Confining the equilibrium size of ²E′ in three electrons on four charges 3/4 (centred triangle)

Three electrons move in the continuum around fixed point charges: X(2), X(3) and X(4) form an equilateral triangle, at a distance R from X(1) at its centre. In atomic units Ĥ = h₁ + h₂ + h₃ + 1/r₁₂ + 1/r₁₃ + 1/r₂₃ + C/R, with h = −∇²/2 − (3/4)/r_X(1) − (3/4)/r_X(2) − (3/4)/r_X(3) − (3/4)/r_X(4). Here C/R is the centres' exact repulsion, so C is 3·(9/16)/1 + 3·(9/16)/1.732 ≈ 2.662. The point group is D3h, with X(1) at (0, 0, 0)R, X(2) at (1.00, 0, 0)R, X(3) at (−0.50, 0.87, 0)R and X(4) at (−0.50, −0.87, 0)R. E(R) is the lowest level in ²E′ (transforming like x). Where is its minimum, with the shape held fixed?

Bounds are rounded outwards (lower ones down, upper ones up), C is rounded down in the bound for small R, and each chord's constant term comes from its rounded slope. Gaps and percentages come from the printed numbers, and the gaps are rounded up.

At each size, h is replaced by certified lower bounds on its levels, and 1/r₁₂ by the smaller (Q r₁₂ Q)⁻¹ on a set Q of orbital pairs. That is Bazley's lower bound on E, and it also gives a ρ below the next level. A normalized ψ of K correlated Gaussians gives the upper bound λ, with residual r = (Ĥ − λ)ψ. For a shift c that makes Ĥ + c positive, (Ĥ − E)(Ĥ − ρ)/(Ĥ + c) ≥ 0. This weighted form of Temple's inequality puts E within the gap μ(ρ + c)/(ρ − λ) of λ, for a certified μ ≥ ⟨r|(Ĥ + c)⁻¹|r⟩, rounded up far enough to cover the rounding of λ. An uncertified scan with a small basis locates the well and guides the choice of sizes. At R = 1.87, where ρ = −1.109 and c = 4.507:

K | λ | weighted gap
16 | −1.130 | 0.0163·3.398/0.021 ≤ 2.638
32 | −1.136 | 0.00537·3.398/0.027 ≤ 0.676
64 | −1.138 | 0.00183·3.398/0.029 ≤ 0.215
128 | −1.1388 | 0.000511·3.398/0.0298 ≤ 0.0583

The well's lowest upper bound is U = −1.1388, at R = 1.87. Other sizes, each with its own c, can do with fewer Gaussians where they lie well above that:

R | Bazley | ρ | K | λ | weighted gap | best lower bound L | seconds
0.85 | −0.8175 | −0.818 | 64 | −0.740 | no bound | −0.8175 | 52
1.4 | −1.1266 | −1.105 | 64 | −1.099 | no bound | −1.1266 | 59
1.87 | −1.1580 | −1.109 | 128 | −1.1388 | 0.000511·3.398/0.0298 ≤ 0.0583 | −1.1580 | 270
2.6 | −1.1200 | −1.046 | 128 | −1.1064 | 0.000422·2.901/0.0604 ≤ 0.0203 | −1.1200 | 280
4 | −1.0229 | −0.932 | 16 | −1.009 | 0.0113·2.623/0.077 ≤ 0.385 | −1.0229 | 22
8.5 | −0.9039 | −0.879 | 16 | −0.8985 | 0.00206·2.788/0.0195 ≤ 0.2946 | −0.9039 | 55

Scaling lengths by R turns R²Ĥ into a kinetic energy plus R times a fixed potential, so R²E is concave and lies above its chords. Between sizes a and b, R²(E − U) is therefore at least its own chord less |U|(R − a)(b − R). Give each size with L > U the reach w = R√((L − U)/|U|), rounded down. By Cauchy–Schwarz, E stays above U between two sizes whose reaches add up to more than the step between them:

R | L − U | w | w + next w, against the step
0.85 | 0.3213 | 0.451 | 0.595 > 0.55
1.4 | 0.0122 | 0.144 | —
1.87 | −0.0192 | no reach | —
2.6 | 0.0188 | 0.334 | 1.604 > 1.4
4 | 0.1159 | 1.27 | 5.13 > 4.5
8.5 | 0.2349 | 3.86 | —

For small R, uniting the centres and dropping the electrons' repulsion (each at least a 1s level, charge 3) gives E ≥ −13.5 + 2.6617/R, which is at least 13.11 up to R = 0.1. Its reach there is 0.353, and 0.804 > 0.75 joins it to R = 0.85. Over R ≤ 8.5, then, E is lowest between R = 1.4 and 2.6 (±30%), which proves a local minimum. The chords there, rounded down to R²E ≥ 3.2766 − 3.9177R and 4.9722 − 4.8244R, keep E above −1.172 and −1.171, so that minimum is in [−1.172, −1.1388]. Reaching R = 8.5 from there costs at least 0.2349. The minimum is between 0.2950 and 0.329 below separated centres with one 1s electron on a charge 3/4, one 1s electron on another charge 3/4 and one 1s electron on another charge 3/4 (−9/32 − 9/32 − 9/32 = −0.84375), a depth known to ±5.4%. Other ways of breaking up, or of changing shape, may lie lower.